Three qubits on a chain with Heisenberg exchange, and two modes with longitudinal coupling

With Pauli matrices X, Y, Z and untruncated oscillators a and b, in units of a's quantum,
H = Z₁ + Z₂ + 2Z₃ − 0.5(X₁X₂ + Y₁Y₂ + Z₁Z₂ + X₂X₃ + Y₂Y₃ + Z₂Z₃) + a†a + 0.5b†b + 0.6(Z₁ − Z₂ + Z₃)(a + a†) + (0.25(Z₁ + Z₃) − 0.5Z₂)(b + b†).
Bound the ground energy E from below, by sums of squares and by constraints on the ground state's moments.

Bounds are rounded outwards (lower ones down, upper ones up). Gaps and percentages come from the printed numbers.

H is real and commutes with Z₁Z₂Z₃. A Ritz state with up to 26 quanta gives E ≤ −6.38237241, which is S ≈ 1.38 below the uncoupled level at −5.000. Dropping the squares A†A with A = 0.6(Z₁ − Z₂ + Z₃) + a and 0.5A†A with A = 0.5(Z₁ + Z₃) − Z₂ + b leaves −1.83 + Z₁ + Z₂ + 2Z₃ − 0.5(X₁X₂ + Y₁Y₂ + X₂X₃ + Y₂Y₃) + 0.72(Z₁Z₂ + Z₂Z₃) − 0.97Z₁Z₃, so E ≥ −6.6742, a gap of 0.21 S.

Any other squares A†A may be dropped too, if what remains acts on the qubits alone. Letting A combine a, a†, b, b† and qubit operators of the same symmetry gives −6.3928, closing 96% of that gap. Further terms in A, the best pair first, with the runners-up in brackets:
Z₂a and Z₂a†: −6.3883, 98% closed (in their place, the pair with Z₁Z₃a would reach about −6.3883 and that with Z₂Z₃a −6.3888).
Z₁Z₃b and Z₁Z₃b†: −6.3823783, 99.998% closed (in their place, the pair with Z₂b would reach about −6.3823783 and that with Z₂Z₃b −6.3831808).

Pruned and rounded, such a certificate is H = R + Σ Qᵢⱼvᵢ†vⱼ, with Q positive semidefinite and given by its lower triangle:
v = (Z₁, Z₂, Z₃, iY₁X₂, iY₂X₃, X₁X₂Z₃, a, a†, b, b†),
Q = [1.429; −0.356, 0.933; −0.311, −0.828, 1.161; 0.3, 0.324, −0.521, 0.259; −0.176, −0.19, 0.306, −0.151, 0.09; 0.563, 0.153, −0.476, 0.266, −0.156, 0.337; 0.711, −0.528, 0.462, −0.072, 0.042, 0.081, 0.978; −0.111, −0.072, 0.138, −0.072, 0.042, −0.081, 0, 0.022; 0.349, −0.449, 0.141, −0.058, 0.034, 0.067, −0.017, 0.006, 0.485; −0.099, −0.051, 0.109, −0.058, 0.034, −0.067, −0.006, 0.017, 0, 0.015].
Expanding reproduces H's terms with oscillators, for example:
Z₁a: 0.711 − 0.111 = 0.6
Z₂a: −0.528 − 0.072 = −0.6
Z₃a: 0.462 + 0.138 = 0.6
Z₁b: 0.349 − 0.099 = 0.25
Z₂b: −0.449 − 0.051 = −0.5
Z₃b: 0.141 + 0.109 = 0.25
a†a: 0.978 + 0.022 = 1
b†b: 0.485 + 0.015 = 0.5
iY₁X₂a: 0.072 − 0.072 = 0
iY₂X₃a: −0.042 + 0.042 = 0
What remains is R = −4.246 + Z₁ + Z₂ + 2Z₃ − 0.148(X₁X₂ − Y₁Y₂) + 0.212Z₁Z₂ + 1.154Z₁Z₃ − 0.12X₂X₃ + 0.112Y₂Y₃ + 1.156Z₂Z₃, whose lowest eigenvalue gives E ≥ −6.465. This short version closes 72% of the first gap.

Allowing every A that is linear in the oscillators is the same as minimizing ⟨H⟩ over moments of degree 2 with all ⟨A†A⟩ ≥ 0, and gives −6.38237253. An eigenstate also has ⟨[H, O]⟩ = 0.
A ground state has ⟨O†[H, O]⟩ ≥ 0 as well, since O cannot lower its energy. The cases that limit the fourth moments are
O = a²: ⟨1.2(Z₁a†²a − Z₂a†²a + Z₃a†²a) + 2a†²a²⟩ ≤ 0.
O = ab: ⟨0.25(Z₁a†b†a + Z₃a†b†a) − 0.5Z₂a†b†a + 0.6(Z₁a†b†b − Z₂a†b†b + Z₃a†b†b) + 1.5a†b†ab⟩ ≤ 0.
O = b²: ⟨0.5(Z₁b†²b + Z₃b†²b) − Z₂b†²b + b†²b²⟩ ≤ 0.

With O running over the products whose commutator fits the degree, and ⟨Oᵢ†[H, Oⱼ]⟩ a positive matrix, these constraints leave the bound at −6.38237253, a gap of 8.7e-8 S, both at degree 2 (251 moments, 0.8 s) and at degree 4 (1143 moments, 50 s). The solver's residuals are bounded with the ground state's ‖aᵏψ‖ ≤ 1.8ᵏ and ‖bᵏψ‖ ≤ 2ᵏ, which follow from taking those powers for O. Maximizing ⟨H⟩ under all the constraints gives E ≤ −5.35 with no trial state.

With ⟨H⟩ held below the Ritz bound, the squares and commutators of degree 4, with the limits on fourth moments, enclose these moments of the equal mixture of ground states:
moment | optimum with squares of degree 2 (uncertified) | proved
⟨Z₁⟩ | −0.988 | [−0.9877, −0.9876]
⟨Z₂⟩ | 0.979 | [0.9786, 0.9787]
⟨Z₃⟩ | −0.991 | [−0.9910, −0.9909]
⟨X₁X₂⟩ | 0.152 | [0.1524, 0.1525]
⟨Y₁Y₂⟩ | 0.152 | [0.1524, 0.1525]
⟨Z₁Z₂⟩ | −0.991 | [−0.9910, −0.9909]
⟨X₂X₃⟩ | 0.131 | [0.1313, 0.1314]
⟨Y₂Y₃⟩ | 0.131 | [0.1313, 0.1314]
⟨Z₂Z₃⟩ | −0.988 | [−0.9877, −0.9876]